Rydberg blockade on an 18-site patch of the triangular lattice, at detuning Δ = 1

18 atoms sit on a triangular grid of spacing 1 (dots are empty):
 .   1   .   .
   .   2   .   .
 .   3   4   5
   6   7   8   9
10  11  12  13
  14  15  16   .
 .   .  17   .
   .   .  18   .
A radius of 1.3 blockades 35 pairs. No such pair may be doubly excited. In units of half the Rabi frequency, H = −Σ σˣᵢ − Δk on the allowed configurations, where k counts excited atoms and Δ = 1. Bound the lowest energy E₀.

Bounds, including those on Hψ/ψ, ⟨k⟩ and the cliques' levels, are rounded outwards (lower ones down, upper ones up). Widths come from the printed bounds.

Keeping the blockade only inside the cliques {1,2}, {3,4,7}, {5,8,9}, {6,10}, {11,14,15}, {12,13,16}, {17,18} enlarges the space, which can only lower the energy. Each clique is then a superatom whose drive grows as √size, with lowest level −(1 + √(1 + 4×3))/2 > −2.303 and −(1 + √(1 + 4×2))/2 = −2, so E₀ ≥ −4×2.303 − 3×2 = −15.212.

Off-diagonal elements are ≤ 0, so E₀ ≥ min Hψ/ψ for any ψ > 0 (Barta). The N(k) configurations with k excitations leave at most F(k) atoms free to be excited. Take ψ = 0.8ᵏ. Then Hψ/ψ (last column) is lowest for an excited set that leaves the most free:
k | N | such a set | its free atoms | F | −k/0.8 − k − 0.8F ≥
0 | 1 | {} | {1…18} | 18 | −14.4
1 | 18 | {1} | {3…18} | 16 | −15.05
2 | 118 | {1,18} | {3…16} | 14 | −15.7
3 | 360 | {1,3,18} | {5,8…16} | 10 | −14.75
4 | 538 | {1,3,5,18} | {10…16} | 7 | −14.6
5 | 376 | {1,3,5,10,18} | {12,13,15,16} | 4 | −14.45
6 | 105 | {1,4,6,9,12,14} | {17,18} | 2 | −15.1
7 | 6 | {1,3,5,10,13,15,18} | {} | 0 | −15.75
So this ψ gives E₀ ≥ −15.75. From above, ψ = 0.85ᵏ weights the rows by N×0.7225ᵏ ≈ 1, 13.0, 61.6, 136, 147, 74.0, 14.9, 0.617. The unrounded weights give ⟨k⟩ ≥ 3.5615, so E₀ ≤ −(1 + 2/0.85)⟨k⟩ ≤ −11.94.

Now let ψ be any function of k. Barta gives E₀ ≥ −14.77 if every ratio r(k) = ψ(k+1)/ψ(k) has F(k)r(k) ≤ 14.77 − k − k/r(k−1). Rounding each down:
  r(0) = 14.77/18 → 0.82
  r(1) = (14.77 − 1 − 1/0.82)/16 → 0.784
  r(2) = (14.77 − 2 − 2/0.784)/14 → 0.729
  r(3) = (14.77 − 3 − 3/0.729)/10 → 0.765
  r(4) = (14.77 − 4 − 4/0.765)/7 → 0.791
  r(5) = (14.77 − 5 − 5/0.791)/4 → 0.862
  r(6) = (14.77 − 6 − 6/0.862)/2 → 0.904
and finally 14.77 − 7 − 7/0.904 ≈ 0.027 ≥ 0. This is a tridiagonal eigenproblem with squared off-diagonals (k+1)F(k) = 18, 32, 42, 40, 35, 24, 14. Rayleigh's upper bound replaces F(k) by its mean (k+1)N(k+1)/N(k), giving 18, 2²×118/18 ≈ 26.2, 3²×360/118 ≈ 27.5, 4²×538/360 ≈ 23.9, 5²×376/538 ≈ 17.5, 6²×105/376 ≈ 10.1, 7²×6/105 ≈ 2.80.

Or each excited atom brings its own factor:
atoms | neighbours | factor | true occupation ≈
1, 18 | 1: {2} | 1.1 | 0.59
2, 17 | 2: {1,3,4} | 0.81 | 0.09
5, 14 | 5: {4,8,9} | 0.89 | 0.31
9, 10 | 9: {5,8,13} | 0.89 | 0.26
3, 16 | 3: {2,4,6,7} | 0.64 | 0.17
6, 13 | 6: {3,7,10,11} | 0.89 | 0.24
4, 15 | 4: {2,3,5,7,8} | 0.89 | 0.19
7, 12 | 7: {3,4,6,8,11,12} | 0.81 | 0.15
8, 11 | 8: {4,5,7,9,12,13} | 0.51 | 0.03
Of the 1522 configurations, none is worse than the first of these three:
  {1,3,5,10,13,15,18} excited, none free: −7 − 2/1.1 − 1/0.64 − 4/0.89 ≥ −14.876
  {1,4,6,9,12,14,17} excited, none free: −7 − 1/1.1 − 4/0.89 − 2/0.81 ≥ −14.873
  {1,3,8,11,16,18} excited, none free: −6 − 2/1.1 − 2/0.64 − 2/0.51 ≥ −14.865
So E₀ ≥ −14.876, against −15.75 with one factor.

Barta's and Rayleigh's bounds, each optimized separately, with parameters counted after symmetry and widths relative to the 5.5185 that driving provably gains below −7:
  ψ(k), from the two tridiagonal eigenvalues (7 parameters): [−14.7655, −11.9950], 50%
  a factor per excited atom (9 parameters): [−14.8677, −12.3516], 46%
  × a function of k (15 parameters): [−13.9428, −12.3706], 28%
  × a factor per free atom (23 parameters, 0.2 s): [−12.9662, −12.4853], 8.7%
  × pair factors at distance 2 in the blockade graph (42 parameters, 0.4 s): [−12.8040, −12.4971], 5.6%
  eigenvector (all 1522 configurations): [−12.5186, −12.5185]

Eigenvectors also give E₀ ≥ −11.5548 at Δ = 0.75 and −13.5874 at 1.25. By concavity in Δ, the ground state's ⟨k⟩ lies between 4(12.5185 − 11.5548) = 3.8548 and 4(13.5874 − 12.5185) = 4.2756.